H₅⁴⁺ as a regular pentagon: a lower bound from the local energy, built term by term

An electron moves around these fixed nuclei, with positions (x, y, z) in bohr:
  1: charge 1 at (1.36, 0, 0)
  2: charge 1 at (0.42, 1.29, 0)
  3: charge 1 at (−1.1, 0.8, 0)
  4: charge 1 at (−1.1, −0.8, 0)
  5: charge 1 at (0.42, −1.29, 0)
E is the ground-state energy. In atomic units, without the constant repulsion between the nuclei, H = −∇²/2 + V, where V is the sum over the nuclei of −(charge)/(distance from the nucleus). Write Δ for ∇².
A variational calculation with many Gaussians gives E ≈ −2.8965 (computed). The task is to prove a lower bound without a basis set.

Terms that are alike share a coefficient, and are written as sums:
  Σ is over all the nuclei
  Σ_K is over the pairs (1, 2), (1, 5), (2, 3), (3, 4) and (4, 5), 1.6 apart
Inside a sum, a is the electron's distance from the first nucleus and b from the second. So |∇a| = 1 and Δa = 2/a, and c = ∇a·∇b is the cosine of the angle between the directions to the two nuclei. Also r² = x² + y² + z².

The local energy of φ = exp(−S) is
  W = Hφ/φ = V + ΔS/2 − |∇S|²/2.
For any state ψ, integration by parts gives ⟨ψ|H − W|ψ⟩ = ∫|∇ψ − ψ∇φ/φ|²/2 ≥ 0, so E ≥ inf W (Barta's inequality). Here S must be finite inside the region. It may have cusps, but no kink across a surface, which would add a delta function to W. W is concave in the coefficients of S, so optimizing them is a convex problem with one constraint for each configuration, and only a few constraints are active. Adding a multiple of f to S changes W at the rate Δf/2 − ∇S·∇f. It can raise the best bound by at most its coefficient times the sum of these rates, weighted by the active constraints' Lagrange multipliers. Limits are for ε → 0⁺. Where W diverges, the constraint is that its leading coefficient is not negative, and the rates are those of that coefficient. The rates use the printed coefficients. Multipliers and optimized values are only computed. The multipliers add up to 1, apart from those where W diverges, and negligible ones are left out. “Proved” means that W ≥ the bound was verified for all configurations by interval arithmetic on boxes, with 1/r as a coordinate far away, and with each pole bounded through its coefficient. Proved bounds are rounded down, and the gaps and their percentages come from the bounds and E as printed.

Start with S = α Σ(a), a product of orbitals on all the nuclei. W's poles at the nuclei must not be negative, so α ≥ 1. But far away all the ∇a are parallel, so |∇S|² tends to at least 25, and the best bound is only −25/2. S needs each cusp only near its own nucleus.

Each new term comes from a scan of simple ones, with additive constants sized from the variational calculation. Every candidate in turn is added, with all the coefficients roughly optimized, and one is picked by how close its bound comes to the computed E, with a penalty for a long formula. The other candidates shown are sampled afterwards, favouring those that gain, but leaving out any that beat it or nearly tie. Pairs of the candidates shown are tried too, though some may be skipped. A pair is kept only if it looks clearly better than those tried that include the term picked and have no tiny coefficient. The search also tries dropping a term that it added earlier, or changing any additive constant in it. These tries are reported only when they are adopted.

Round 1. About 60 candidates are tried for a term βf, including these:
  f = ln(Σ(exp(−2a))), for which, with m for the sum, ∇m = Σ((−2 exp(−2a))∇a), Δm = Σ((4 − 4/a) exp(−2a)) and Δf = Δm/m − |∇m|²/m².
  f = ln(Σ(1/(5 + a²))), for which, with m for the sum, ∇m = Σ((−2a/(5 + a²)²)∇a), Δm = Σ(8a²/(5 + a²)³ − 6/(5 + a²)²) and Δf = Δm/m − |∇m|²/m².
  f = ln(Σ(exp(−a))), for which, with m for the sum, ∇m = Σ((−exp(−a))∇a), Δm = Σ((1 − 2/a) exp(−a)) and Δf = Δm/m − |∇m|²/m².
  f = Σ_K(ln(3 + ab)), Δf = Σ_K(2a/(b(3 + ab)) + 2b/(a(3 + ab)) + 2c/(3 + ab) − a²/(3 + ab)² − b²/(3 + ab)² − 2abc/(3 + ab)²).
  f = Σ_K(1/(a² + b²)), Δf = Σ_K(−12/(a² + b²)² + 8a²/(a² + b²)³ + 8b²/(a² + b²)³ + 16abc/(a² + b²)³).
With all the coefficients optimized again:
  f | best β | bound
  ln(Σ(exp(−2a))) | −0.43 | −3.14
  ln(Σ(1/(5 + a²))) | no gain (meaning under about 1% of what is left to gain)
  ln(Σ(exp(−a))) | −1.5 | −2.98
  Σ_K(ln(3 + ab)) | 1.6 | −3.11
  Σ_K(1/(a² + b²)) | no gain
Keep ln(Σ(exp(−a))), so that S = α Σ(a) + β ln(Σ(exp(−a))).
With β = −1.5 and α = 0.098, E ≥ −2.981 is proved, which leaves a gap of 0.085 to the computed E.
At the optimum, the active constraints are:
  (1) (0.01, 0, 0.57), 1.5 from nuclei 1, 2, 3, 4 and 5: multiplier 0.64
  (2) (0.54, 1.66, 0), 0.39 from nucleus 2: multiplier 0.36

Round 2. About 50 candidates are tried for a term γf, including these:
  f = z²/(0.3 + r²), Δf = 2/(0.3 + r²) − 14z²/(0.3 + r²)² + 8r²z²/(0.3 + r²)³.
  f = ln(Σ(1/(5 + a)²)), for which, with m for the sum, ∇m = Σ((−2/(5 + a)³)∇a), Δm = Σ(6/(5 + a)⁴ − 4/(a(5 + a)³)) and Δf = Δm/m − |∇m|²/m².
  f = √(3 + r²), Δf = 3/√(3 + r²) − r²/((3 + r²)√(3 + r²)).
  f = Σ_K(ln(3 + (a − b)²)), Δf = Σ_K(4(a − b)/(a(3 + (a − b)²)) − 4(a − b)/(b(3 + (a − b)²)) + 4(1 − c)/(3 + (a − b)²) + 8(a − b)²(c − 1)/(3 + (a − b)²)²).
With all the coefficients optimized again:
  f | rates at (1), (2) | weighted sum | best γ | bound
  z²/(0.3 + r²) | −3.2, 0.30 | −1.9 | −0.0017 | −2.975
  ln(Σ(1/(5 + a)²)) | −0.053, 0.13 | 0.013 | 1.5 | −2.963
  √(3 + r²) | 0.56, −0.77 | 0.081 | 0.63 | −2.928
  Σ_K(ln(3 + (a − b)²)) | 2.0, −2.2 | 0.49 | 0.076 | −2.949
Keep √(3 + r²), so that S = α Σ(a) + β ln(Σ(exp(−a))) + γ√(3 + r²).
With γ = 0.62, β = −1.72 and α = −0.051, E ≥ −2.929 is proved, which leaves a gap of 0.033.
At the optimum, the active constraints are:
  (1) (0.6, 0.4, 0.5), 0.99 from nucleus 1: multiplier 0.44
  (2) (1.2, 0.8, 0), 0.82 from nucleus 1: multiplier 0.39
  (3) (0.58, 1.76, 0), 0.50 from nucleus 2: multiplier 0.17

Round 3. About 50 candidates are tried for a term δf, including these:
  f = 1/Σ(1/(0.5 + a)), for which, with m for the sum, ∇m = Σ((−1/(0.5 + a)²)∇a), Δm = Σ(2/(0.5 + a)³ − 2/(a(0.5 + a)²)) and Δf = 2|∇m|²/m³ − Δm/m².
  f = Σ_K((a − b)²), Δf = Σ_K(12 − 4a/b − 4b/a − 4c).
  f = z²/(3 + r²), Δf = 2/(3 + r²) − 14z²/(3 + r²)² + 8r²z²/(3 + r²)³.
  f = ln(Σ(exp(−2a))).
  f = ln(Σ(1/(2 + a))), for which, with m for the sum, ∇m = Σ((−1/(2 + a)²)∇a), Δm = Σ(2/(2 + a)³ − 2/(a(2 + a)²)) and Δf = Δm/m − |∇m|²/m².
  f = Σ_K(ln(1 + ab)), Δf = Σ_K(2a/(b(1 + ab)) + 2b/(a(1 + ab)) + 2c/(1 + ab) − a²/(1 + ab)² − b²/(1 + ab)² − 2abc/(1 + ab)²).
With all the coefficients optimized again:
  f | rates at (1), (2), (3) | weighted sum | best δ | bound
  1/Σ(1/(0.5 + a)) | 0.0030, −0.017, −0.12 | −0.026 | −0.31 | −2.922
  Σ_K((a − b)²) | 4.1, −2.5, −6.8 | −0.33 | −0.013 | −2.927
  z²/(3 + r²) | −0.028, 0.20, 0.16 | 0.093 | 0.026 | −2.927
  ln(Σ(exp(−2a))) | 0.39, 0.34, −0.057 | 0.29 | 0.060 | −2.918
  ln(Σ(1/(2 + a))) | −0.049, 0.0051, 0.20 | 0.014 | 1.1 | −2.915
  Σ_K(ln(1 + ab)) | 0.94, −0.41, −3.4 | −0.32 | −0.040 | −2.918
Keep ln(Σ(1/(2 + a))), so that S = α Σ(a) + β ln(Σ(exp(−a))) + γ√(3 + r²) + δ ln(Σ(1/(2 + a))).
With δ = 1.1, γ = 0.51, β = −1.83 and α = 0.0096, E ≥ −2.916 is proved, which leaves a gap of 0.020.
At the optimum, the active constraints are:
  (1) (1.07, 0.78, 0), 0.83 from nuclei 1 and 2: multiplier 0.35
  (2) (0.3, 0.2, 0), 1.1 from nuclei 1 and 2: multiplier 0.28
  (3) (0, 0, 1.7), 2.2 from nuclei 1, 2, 3, 4 and 5: multiplier 0.21
  (4) (0.53, 1.62, 0), 0.35 from nucleus 2: multiplier 0.16
  (5) (0.42 + ε, 1.29, 0), on nucleus 2: εW → α − 0.643β − 0.167δ − 1 (to three digits), multiplier 0.024

Round 4. About 40 candidates are tried for a term ηf, including these:
  f = √(0.3 + r²), Δf = 3/√(0.3 + r²) − r²/((0.3 + r²)√(0.3 + r²)).
  f = Σ_K((a − b)⁴), Δf = Σ_K(8(a − b)³/a − 8(a − b)³/b + 24(1 − c)(a − b)²).
  f = Σ_K(ln(3 + (a − b)²)).
  f = z²/√(0.3 + r²), Δf = −7z²/((0.3 + r²)√(0.3 + r²)) + 3r²z²/((0.3 + r²)²√(0.3 + r²)) + 2/√(0.3 + r²).
  f = Σ(ln(0.3 + a)), Δf = Σ(2/(a(0.3 + a)) − 1/(0.3 + a)²).
With all the coefficients optimized again:
  f | rates at (1), (2), (3), (4), (5) | weighted sum | best η | bound
  √(0.3 + r²) | −0.12, 2.0, −0.95, −1.1, 0 | 0.14 | 0.0024 | −2.9152
  Σ_K((a − b)⁴) | −14, 3.4, 0.000059, −34, −33 | −10 | −0.00057 | −2.9137
  Σ_K(ln(3 + (a − b)²)) | −0.086, 2.0, 0.90, −2.6, −1.2 | 0.27 | 0.065 | −2.9079
  z²/√(0.3 + r²) | 0.70, 1.5, −2.2, 0.56, 0 | 0.29 | no gain
  Σ(ln(0.3 + a)) | 0.247, 1.40, −2.03, −1.33, 3.33 | −0.081 | no gain
Keep Σ_K(ln(3 + (a − b)²)), so that S = α Σ(a) + β ln(Σ(exp(−a))) + γ√(3 + r²) + δ ln(Σ(1/(2 + a))) + η Σ_K(ln(3 + (a − b)²)).
With η = 0.066, δ = 1.3, γ = 0.36, β = −2.017 and α = 0.0069, E ≥ −2.9081 is proved, which leaves a gap of 0.012.
At the optimum, the active constraints are:
  (1) (0.46, 0.59, 0.14), 0.71 from nucleus 2: multiplier 0.58
  (2) (0.7, 1.8, 0), 0.58 from nucleus 2: multiplier 0.41
  (3) (−0.8/ε, 0.6/ε, 0), far away: multiplier 0.01

Round 5. About 40 candidates are tried for a term ζf, including these:
  f = z²/√(0.3 + r²).
  f = Σ_K(1/(1 + ab)), Δf = Σ_K(−2a/(b(1 + ab)²) − 2b/(a(1 + ab)²) − 2c/(1 + ab)² + 2a²/(1 + ab)³ + 2b²/(1 + ab)³ + 4abc/(1 + ab)³).
  f = Σ(1/(3 + a²)), Δf = Σ(8a²/(3 + a²)³ − 6/(3 + a²)²).
  f = Σ(ln(3 + a²)), Δf = Σ(6/(3 + a²) − 4a²/(3 + a²)²).
  f = Σ_K(ln(a² + b²)), Δf = Σ_K(12/(a² + b²) − 4a²/(a² + b²)² − 4b²/(a² + b²)² − 8abc/(a² + b²)²).
With all the coefficients optimized again:
  f | rates at (1), (2), (3) | weighted sum | best ζ | bound
  z²/√(0.3 + r²) | 0.94, 0.50, 0 | 0.75 | 0.0068 | −2.9059
  Σ_K(1/(1 + ab)) | −0.64, 1.6, 0 | 0.28 | 0.0045 | −2.9069
  Σ(1/(3 + a²)) | −0.34, 0.29, 0 | −0.078 | −0.045 | −2.9049
  Σ(ln(3 + a²)) | 2.07, −2.34, 0 | 0.24 | 0.016 | −2.9047
  Σ_K(ln(a² + b²)) | 5.2, −5.1, 0 | 0.93 | 0.0049 | −2.9050
Keep Σ(ln(3 + a²)), so that S = α Σ(a) + β ln(Σ(exp(−a))) + γ√(3 + r²) + δ ln(Σ(1/(2 + a))) + η Σ_K(ln(3 + (a − b)²)) + ζ Σ(ln(3 + a²)).
With ζ = 0.016, η = 0.065, δ = 1.36, γ = 0.35, β = −2.024 and α = 0.0027, E ≥ −2.905 is proved, which leaves a gap of 0.0085.
At the optimum, the active constraints are:
  (1) (0.5, 0.6, 0), 0.69 from nucleus 2: multiplier 0.44
  (2) (0.35, 1.02, 1), 1.0 from nucleus 2: multiplier 0.34
  (3) (0.8, 1.8, 0), 0.64 from nucleus 2: multiplier 0.22
  (4) (0.42 + ε, 1.29, 0), on nucleus 2: εW → α − 0.643β − 0.167δ − 1.15η − 1 (to three digits), multiplier 0.17

Round 6. About 30 candidates are tried for a term κf, including these:
  f = Σ_K(1/(a² + b²)).
  f = Σ_K(1/(1 + ab)).
  f = ln(Σ(1/(0.5 + a²))), for which, with m for the sum, ∇m = Σ((−2a/(0.5 + a²)²)∇a), Δm = Σ(8a²/(0.5 + a²)³ − 6/(0.5 + a²)²) and Δf = Δm/m − |∇m|²/m².
  f = Σ_K((a − b)²/(a + b)²), Δf = Σ_K(4(a − b)/(a(a + b)²) − 4(a − b)/(b(a + b)²) + 4(1 − c)/(a + b)² − 4(a − b)²/(a(a + b)³) − 4(a − b)²/(b(a + b)³) + 12(1 + c)(a − b)²/(a + b)⁴).
With all the coefficients optimized again:
  f | rates at (1), (2), (3), (4) | weighted sum | best κ | bound
  Σ_K(1/(a² + b²)) | −1.9, 0.89, 1.0, 0 | −0.31 | −0.0025 | −2.9042
  Σ_K(1/(1 + ab)) | −0.73, 0.97, 1.6, −3.2 | −0.18 | −0.0026 | −2.9043
  ln(Σ(1/(0.5 + a²))) | −0.50, 0.80, 0.60, 0 | 0.18 | 0.0018 | −2.9045
  Σ_K((a − b)²/(a + b)²) | 0.87, 0.50, 0.96, −5.0 | −0.086 | no gain
Some of their pairs, including the one that looked best, as κf + νg:
  f | g | best κ, ν | bound
  Σ_K(1/(a² + b²)) | ln(Σ(1/(0.5 + a²))) | −0.0026, 0.0025 | −2.9039
  ln(Σ(1/(0.5 + a²))) | Σ_K((a − b)²/(a + b)²) | 0.018, 0.010 | −2.9037
  Σ_K(1/(1 + ab)) | Σ_K((a − b)²/(a + b)²) | −0.020, 0.0092 | −2.9029
  Σ_K(1/(a² + b²)) | Σ_K(1/(1 + ab)) | −0.0024, −0.0027 | −2.9038
Keep Σ_K(1/(1 + ab)) and Σ_K((a − b)²/(a + b)²), so that S = α Σ(a) + β ln(Σ(exp(−a))) + γ√(3 + r²) + δ ln(Σ(1/(2 + a))) + η Σ_K(ln(3 + (a − b)²)) + ζ Σ(ln(3 + a²)) + κ Σ_K(1/(1 + ab)) + ν Σ_K((a − b)²/(a + b)²).
With ν = 0.009, κ = −0.02, ζ = 0.016, η = 0.055, δ = 1.49, γ = 0.42, β = −2.0265 and α = −0.0075, E ≥ −2.9032 is proved, which leaves a gap of 0.0067.

In all, S = −0.0075 Σ(a) − 2.0265 ln(Σ(exp(−a))) + 0.42√(3 + r²) + 1.49 ln(Σ(1/(2 + a))) + 0.055 Σ_K(ln(3 + (a − b)²)) + 0.016 Σ(ln(3 + a²)) − 0.02 Σ_K(1/(1 + ab)) + 0.009 Σ_K((a − b)²/(a + b)²)
gives E ≥ −2.9032. The gap is 0.23% of the binding energy, −E.